Choosing moments to bound the energy of a C₂₂H₁₆ hydrocarbon with four hexagons in the Hubbard model

The molecule is C₂₂H₁₆, with the SMILES C=CC1=CC=C2C(=CC3=CC=CC=C3)C=CC3=C2C1=CC=C3. Its 22 carbons, numbered in that order, have one π orbital each, and the 25 bonds are 1–2–…–14, 15–16–…–22, 3–19, 6–18, 7–15, 9–14 and 17–22. The Hamiltonian is H = −Σ tᵢⱼhᵢⱼ + U Σ nᵢ↑nᵢ↓, where hᵢⱼ = Σσ (c†ᵢσ cⱼσ + h.c.) hops along a bond. The hopping tᵢⱼ is 1.1 on 1–2, 7–8 and 15–16, 0.9 on 2–3, 6–7, 7–15, 8–9 and 16–17, and 1 on the other bonds, with U = 6.

E₀ is the lowest energy of this finite lattice model with 22 π electrons. Which of nine families of constraints raise a lower bound on it most cheaply?

Bounds are rounded outwards (lower ones down, upper ones up), and in the table of candidates, shares between 1.5% and 2% are rounded down. Unless stated otherwise, gaps and percentages come from the printed numbers.

The Hückel levels are ±2.479, ±2.137, ±1.884, ±1.769, ±1.349, ±1.306, ±1 (twice), ±0.983, ±0.834 and ±0.313, so 22 free electrons close a shell below a gap of 0.626, at a total of −30.11. With the interaction, the best determinant found, which breaks spin symmetry with |n↑ − n↓| up to 0.93, gives E₀ ≤ −7.938, and a matrix-product state of bond dimension 200 gives E₀ ≤ −10.275. Their difference, 2.337, serves as the correlation energy.

A ground state makes the matrix ⟨A†B⟩ positive semidefinite for A, B in any list of operators, and has ⟨A†(Σnᵢ − 22)⟩ = 0, so the least ⟨H⟩ under these conditions is a lower bound. The first list has 1, cᵢσ, nᵢ, nᵢ↑nᵢ↓, cᵢ↑cᵢ↓, the spins Sᵢ and their adjoints. Averaging over spin rotations, particle–hole conjugation and the symmetry (10↔14, 11↔13) leaves 893 unknown moments, and the bound is −30.110, which up to rounding is no better than dropping the interaction. No state has the optimal moments found. They make atom 2 empty, single and double with probabilities p₀ = 0.000, p₁ = 1.000 and p₂ = 0.000, for which Cauchy–Schwarz limits √(⟨h₁₂⟩² + ⟨h₂₃⟩²) to √(8p₁)(√p₀ + √p₂) = 0.00, yet they have √(1.836² + 0.763²) = 1.99.

At atom 3 the equations of motion are
  [c₃↑, H] = −0.9c₂↑ − c₄↑ − c₁₉↑ + 6n₃↓c₃↑,
  [n₃↓c₃↑, H] = 6n₃↓c₃↑ − 0.9(n₃↓c₂↑ − S⁻₃c₂↓ + c†₂↓c₃↑c₃↓) − (n₃↓c₄↑ − S⁻₃c₄↓ + c†₄↓c₃↑c₃↓) − (n₃↓c₁₉↑ − S⁻₃c₁₉↓ + c†₁₉↓c₃↑c₃↓).
They suggest some of these nine candidates, each taken together with adjoints, spin-rotated images and i ↔ j:
- Hubbard operators: nᵢ↓cᵢ↑ on the 22 atoms
- spin-flip hops: c†ᵢ↑cⱼ↓ on the 25 bonds
- triplet pairs: cᵢ↑cⱼ↑ on the 25 bonds
- spin-dressed electrons: Sᶻᵢcⱼ↑ + S⁻ᵢcⱼ↓ on the 25 bonds
- charge-dressed electrons: nᵢcⱼ↑ on the 25 bonds
- spin-3/2 operators: S⁺ᵢcⱼ↓ on the 25 bonds
- spin twists: Sᵢ×Sⱼ on the 25 bonds
- two-site density matrices: ρ ⪰ 0 on the 25 bonds
- three-site density matrices: ρ ⪰ 0 on the 35 connected triples

Each round tries every candidate left. The table gives the share of the remaining gap that it closes, and in brackets the moments that it adds. Of those that close at least 2% and a third of the round's largest share, the best per added moment is kept. A row ends when its family is kept, and too large means over 3500 moments. Nothing tried in round 6 reaches 2%, so we stop there. Figures for sets whose bounds aren't printed use unrounded values.

candidate | round 1 | round 2 | round 3 | round 4 | round 5 | round 6
Hubbard operators | 87% (283) | 79% (261)
spin-flip hops | 1.8% (474) | 25% (474) | 0.1% (474) | 13% (474) | too large | too large
triplet pairs | 0% (237) | 0% (237) | 0% (237) | 0% (237) | 0% (237) | 0% (237)
spin-dressed electrons | 0% (865) | 37% (843) | 51% (1245)
charge-dressed electrons | 71% (865) | 52% (843) | 20% (1245) | too large | too large | too large
spin-3/2 operators | 0% (525) | 14% (503) | 0% (503) | 27% (409) | 4% (409)
spin twists | 0% (237) | 25% (237) | 0% (237) | 24% (237)
two-site density matrices | 40% (22)
three-site density matrices | 79% (1148) | 66% (1126) | 22% (1064) | 29% (908) | too large | too large

round | added | moments | largest block | seconds for the kept set | E₀ ≥ | gap/correlation energy
1 | two-site density matrices | 915 | 21 | 1 | −22.252 | 512%
2 | Hubbard operators | 1176 | 40 | 1.5 | −12.781 | 107%
3 | spin-dressed electrons | 2421 | 84 | 6.0 | −11.515 | 53%
4 | spin twists | 2658 | 84 | 6.9 | −11.219 | 40%
5 | spin-3/2 operators | 3067 | 84 | 12 | −11.181 | 39%

The spin-dressed electrons work together with the two-site density matrices: they raise the bound by under 0.001 in round 1, but by 4.420 in round 2. Once the Hubbard operators are in, the gain from three-site density matrices falls from 7.849 to 0.563. Leaving one family out of the final set multiplies its gap by 1.00 (two-site density matrices), 7.8 (Hubbard operators), 2.8 (spin-dressed electrons), 1.00 (spin twists) and 1.04 (spin-3/2 operators).

Here are some uncertified moments of the optima found, beside the symmetry-averaged trial state's. Spin correlations are left out where the energy needn't fix them yet.

moment | round 1 | round 2 | round 5 | trial state
⟨n₁↑n₁↓⟩ | 0.046 | 0.043 | 0.048 | 0.049
⟨n₂↑n₂↓⟩ | 0.046 | 0.063 | 0.063 | 0.060
⟨n₃↑n₃↓⟩ | 0.046 | 0.072 | 0.075 | 0.073
⟨n₄↑n₄↓⟩ | 0.046 | 0.059 | 0.064 | 0.063
⟨n₅↑n₅↓⟩ | 0.046 | 0.059 | 0.064 | 0.063
⟨n₆↑n₆↓⟩ | 0.046 | 0.072 | 0.078 | 0.074
⟨n₇↑n₇↓⟩ | 0.043 | 0.074 | 0.077 | 0.073
⟨h₁₂⟩ | 1.153 | 1.096 | 1.101 | 1.141
⟨h₂₃⟩ | 1.153 | 0.714 | 0.544 | 0.434
⟨h₃₄⟩ | 1.153 | 0.848 | 0.852 | 0.851
⟨h₃,₁₉⟩ | 1.109 | 0.773 | 0.749 | 0.687
⟨h₄₅⟩ | 1.153 | 0.914 | 0.854 | 0.769
⟨h₅₆⟩ | 1.153 | 0.848 | 0.836 | 0.836
⟨h₆₇⟩ | 1.093 | 0.687 | 0.592 | 0.463
⟨S₁·S₂⟩ | – | – | −0.590 | −0.630
⟨S₂·S₃⟩ | – | – | −0.195 | −0.127
⟨S₃·S₄⟩ | – | – | −0.383 | −0.406
⟨S₃·S₁₉⟩ | – | – | −0.293 | −0.267
⟨S₄·S₅⟩ | – | – | −0.391 | −0.348
⟨S₅·S₆⟩ | – | – | −0.370 | −0.395

With the multipliers checked in interval arithmetic, the families kept give −11.181 ≤ E₀ ≤ −10.275. For other values of U, here is the bracket with the first list and Hubbard operators. Adding the spin-flip hops, triplet pairs, spin-3/2 operators, spin twists or two-site density matrices closes under 0.5% of it in each case.

U | 1 | 2 | 4 | 8 | 16
E₀ ≤ | −24.947 | −20.576 | −14.122 | −7.970 | −4.139
E₀ ≥ | −25.260 | −21.501 | −16.206 | −10.447 | −5.859